Bound states of a waveguide link with two leads

· · A · · ↑
· B C D E F
← G · H · ·

The lettered columns are 2, 2, 2, 1 and 1 wide, and the rows, from the top, 1, 1 and 1 high. Each arrow continues its row or column to infinity. With hard walls, bound the eigenvalues λₙ of −∇² below the continuum.

Bounds are rounded outwards (lower ones down, upper ones up). Gaps and binding energies come from the printed numbers.

The leads are 1 wide, so the continuum's edge is π² = 9.869604. Hersch's method gives each shared border its own number p, and adds p∫ψ² over that border to the energy on one side and −p∫ψ² on the other, which changes nothing in total. Each piece then separates into intervals with these Robin coefficients at their ends (∞ at walls), and λ₁ is at least the lowest piece's level. The table gives each interval's two coefficients and its ground state, with rounded constants and coordinates measured within the piece, and adds up the exact levels, each rounded down.

piece | x ends: ground state | y ends: ground state | level ≥
A | (∞, ∞): sin(πx/2) | (−0.6, ∞): sin(1.05(1−y)) | 2.46 + 1.10 = 3.56
B | (∞, 0): sin(πx/4) | (0.3, ∞): sin(1.74(1−y)) | 0.61 + 3.03 = 3.64
C | (0, 0.3): cos(0.353x) | (∞, 0.6): sin(1.88y) | 0.12 + 3.53 = 3.65
D | (−0.3, 2.5): sin(0.372(2−x) + 0.15) | (0.6, ∞): sin(1.88(1−y)) | 0.13 + 3.53 = 3.66
E | (−2.5, 1.6): cosh(2.51(1−x) + 0.76) | (∞, ∞): sin(πy) | −6.29 + 9.86 = 3.57
F | (−1.6, ∞): sinh(1.43(1−x)) | (∞, 2.5): sin(2.38y) | −2.04 + 5.66 = 3.62
G | (2.5, ∞): sin(1.33(2−x)) | (∞, −0.3): sin(1.35y) | 1.76 + 1.82 = 3.58
H | (∞, ∞): sin(πx/2) | (∞, −0.6): sin(1.05y) | 2.46 + 1.10 = 3.56

The leads at F and G, with p = −2.5, have π² − 2.5² ≥ 3.61. So λ₁ ≥ 3.56.

Cutting off a lead 1.5 widths down with a Robin wall of coefficient κ leaves a tail that costs at least its threshold minus κ². So λₙ is at least the smaller of that and the cut region's n-th level, which finite elements bound by Lehmann–Goerisch. The same functions, with tails that decay at the rate κ, give upper bounds. Binding is the edge minus the upper bound.

n | κ | lower | upper | binding/edge | gap/binding
1 | 2.37 | 4.25136 | 4.25139 | 56.9% | 0.00053%
2 | 2.32 | 4.48527 | 4.48530 | 54.6% | 0.00056%
3 | 2.262 | 4.74874 | 4.74876 | 51.9% | 0.00039%
4 | 1.038 | 8.79154 | 8.79177 | 10.9% | 0.021%
5 | 0.8692 | 9.11364 | 9.11385 | 7.66% | 0.028%
6 | 0.5194 | 9.59920 | 9.59961 | 2.74% | 0.15%

Neumann cuts at the arrows' tails leave level 7 at or above 10.62, so exactly six levels lie below the edge. The maps give the trial probabilities in percent (uncertified), with the sign of ψ, or ± where both signs matter.

n = 1, with under 1% in the leads:
 · 21  ·  ·  ·
13 31 15 <1 <1
10  · 10  ·  ·

n = 2, with under 1% in the leads (rounding makes the sum 98%):
  ·  <1   ·   ·   ·
−25  ±1 +27  <1  <1
−24   · +21   ·   ·

n = 3, with under 1% in the leads:
  · +23   ·   ·   ·
−12 +25 −14  <1  <1
−14   · −12   ·   ·

n = 4, with 6% in the leads:
  ·  ±6   ·   ·   ·
±17 ±28 ±17  +5  +4
±13   ·  ±4   ·   ·

n = 5, with 21% in the leads:
  ·  +2   ·   ·   ·
 ±9  ±4  ±6 +18 +30
 ±8   ·  ±2   ·   ·

n = 6, with 23% in the leads:
  ·  −7   ·   ·   ·
 ±7 ±10 ±22  ±2 +11
±10   ·  ±8   ·   ·